Local energies of the Heisenberg chain in a field

Each site n ∈ ℤ has a spin ½, with Pauli matrices Xₙ, Yₙ, Zₙ, and

H = Σₙ [YₙYₙ₊₁ + ZₙZₙ₊₁ + XₙXₙ₊₁ − 0.5 Zₙ].

Bound the ground-state energy per site, e, by Barta's inequality with Jastrow functions.

Bounds are rounded outwards (lower ones down, upper ones and ⟨H⟩ up), but a fraction's decimal after ≈ is rounded to the nearest. Gaps come from the printed bounds.

Turning sites 1, 3, … by π about z leaves no positive off-diagonal element. The ground state is then nonnegative, so for any ψ > 0, e is an average of the local energy Hψ/ψ per site over configurations, and at least its minimum.

For ψ = 1 the local energy is 0.5 on the repeated pattern ↑, 1.5 on ↓, −3 on ↑↓, −11/6 on ↑↑↓ and −1.5 on ↑↓↓, and a search of all patterns finds nothing lower than −3.

For ψ = Πₙ u^((1/2) ZₙZₙ₊₁), lowering Zₙ and raising Zₙ₊₁ multiplies ψ by u^(−Zₙ₋₁ + Zₙ₊₂) (with the values before the move).

pattern | local energy | at u = 5/7
↑ | 0.5 | 0.5000
↓ | 1.5 | 1.5000
↑↓ | −1 − 2u² | −2.0204
↑↑↓ | −11/6 | −1.8333
↑↑↓↓ | −u⁻² | −1.9600

Each piece of the local energy depends on at most four consecutive spins, so a configuration is a path through overlapping words, and the lowest is a cycle. The table shows a few, including the lowest from a search of them all, the pattern ↑↓, so e ≥ −99/49 ≈ −2.0204. In units of 1/2450, the pieces that depend on a word's last spin and on none later add up to 1225 on ↑↑↑↑, −1225 on ↑↑↑↓, −8575 on ↑↑↓↑, −5929 on ↑↑↓↓, −3675 on ↑↓↑↑, −3725 on ↑↓↑↓, −3675 on ↑↓↓↑, 3675 on ↑↓↓↓, 1225 on ↓↑↑↑, −1225 on ↓↑↑↓, −6175 on ↓↑↓↑, −1225 on ↓↑↓↓, −8379 on ↓↓↑↑, −6125 on ↓↓↑↓, −3675 on ↓↓↓↑, 3675 on ↓↓↓↓. With V equal to 0 on ↑↑↑, −3625 on ↑↑↓, 0 on ↑↓↑, −2154 on ↑↓↓, 0 on ↓↑↑, −1225 on ↓↑↓, −3429 on ↓↓↑, −2154 on ↓↓↓, adding V(word without its first spin) − V(word without its last) brings each to −4950 or more.

For ψ = Πₙ u^((1/2) ZₙZₙ₊₁) v^((1/2) ZₙZₙ₊₂) w^((1/2) ZₙZₙ₊₃), lowering Zₙ and raising Zₙ₊₁ multiplies ψ by u^(−Zₙ₋₁ + Zₙ₊₂) v^(−Zₙ₋₂ + Zₙ₋₁ − Zₙ₊₂ + Zₙ₊₃) w^(−Zₙ₋₃ + Zₙ₋₂ − Zₙ₊₃ + Zₙ₊₄).

pattern | local energy | at u = 1/2, v = 13/16, w = 14/15
↑ | 0.5 | 0.5000
↓ | 1.5 | 1.5000
↑↓ | −1 − 2u²v⁻⁴w⁴ | −1.8706
↑↑↓ | −0.5 − (4/3)v²w⁻⁴ | −1.6599
↑↑↓↓ | −u⁻²v⁴ | −1.7432
↑↑↓↑↓↓ | −1 − (1/3)(u⁻²v⁴w⁻⁴ + u²w⁻⁴) | −1.8756

With words of eight spins, the search finds no cycle below the pattern ↑↑↓↑↓↓, so e ≥ −1.8756.

A matrix-product state of bond dimension 32 gives e ≤ −1.786. Each row below optimizes one factor for every product of z components of its type. The factors printed above were simplified, so a row of the same type can do better. A gap is the distance to −1.786 as a fraction of |e| ≈ 1.786.

products | factors | e ≥ | gap | some lowest patterns | ⟨H⟩ in ψ | time
one site | 1 | −3 | 68% | ↑↓ | −0.99999 | 0.01 s
pairs, distance ≤ 1 | 2 | −2.00001 | 12% | ↑↓, ↑↑↓↓ | −1.518 | 0.01 s
pairs, distance ≤ 2 | 3 | −2.00001 | 12% | ↑↓, ↑↑↓, ↑↑↓↓ | −1.391 | 0.01 s
pairs, distance ≤ 3 | 4 | −1.869 | 4.6% | ↑↓, ↑↑↓↑↓↓ | −1.692 | 0.02 s
pairs, distance ≤ 4 | 5 | −1.869 | 4.6% | ↑↓, ↑↑↑↓↓↓, ↑↑↓↑↓↓ | −1.695 | 0.01 s
pairs, distance ≤ 5 | 6 | −1.843 | 3.2% | ↑↓, ↑↑↑↑↓↓↓↓ | −1.722 | 0.05 s
pairs, distance ≤ 6 | 7 | −1.841 | 3.1% | ↑↓, ↑↑↑↑↓↓↓↓, ↑↑↓↑↓↑↓↓ | not computed | 0.2 s
degree ≤ 4, distance ≤ 4 | 15 | −1.869 | 4.6% | ↑↓, ↑↑↑↓, ↑↑↑↓↓ | −1.440 | 0.2 s
degree ≤ 4, distance ≤ 5 | 26 | −1.831 | 2.5% | ↑↑↑↑↓↓↓↓, ↑↑↓↑↓↑↓↑↓ | 1.112 | 0.5 s

So local energies and that state give −1.831 ≤ e ≤ −1.786. The lower bound comes from the optimized factors of the row “degree ≤ 4, distance ≤ 5”, by a separate certificate that is not printed. For comparison, locally translation-invariant density matrices on seven spins give e ≥ −1.833 (0.4 s).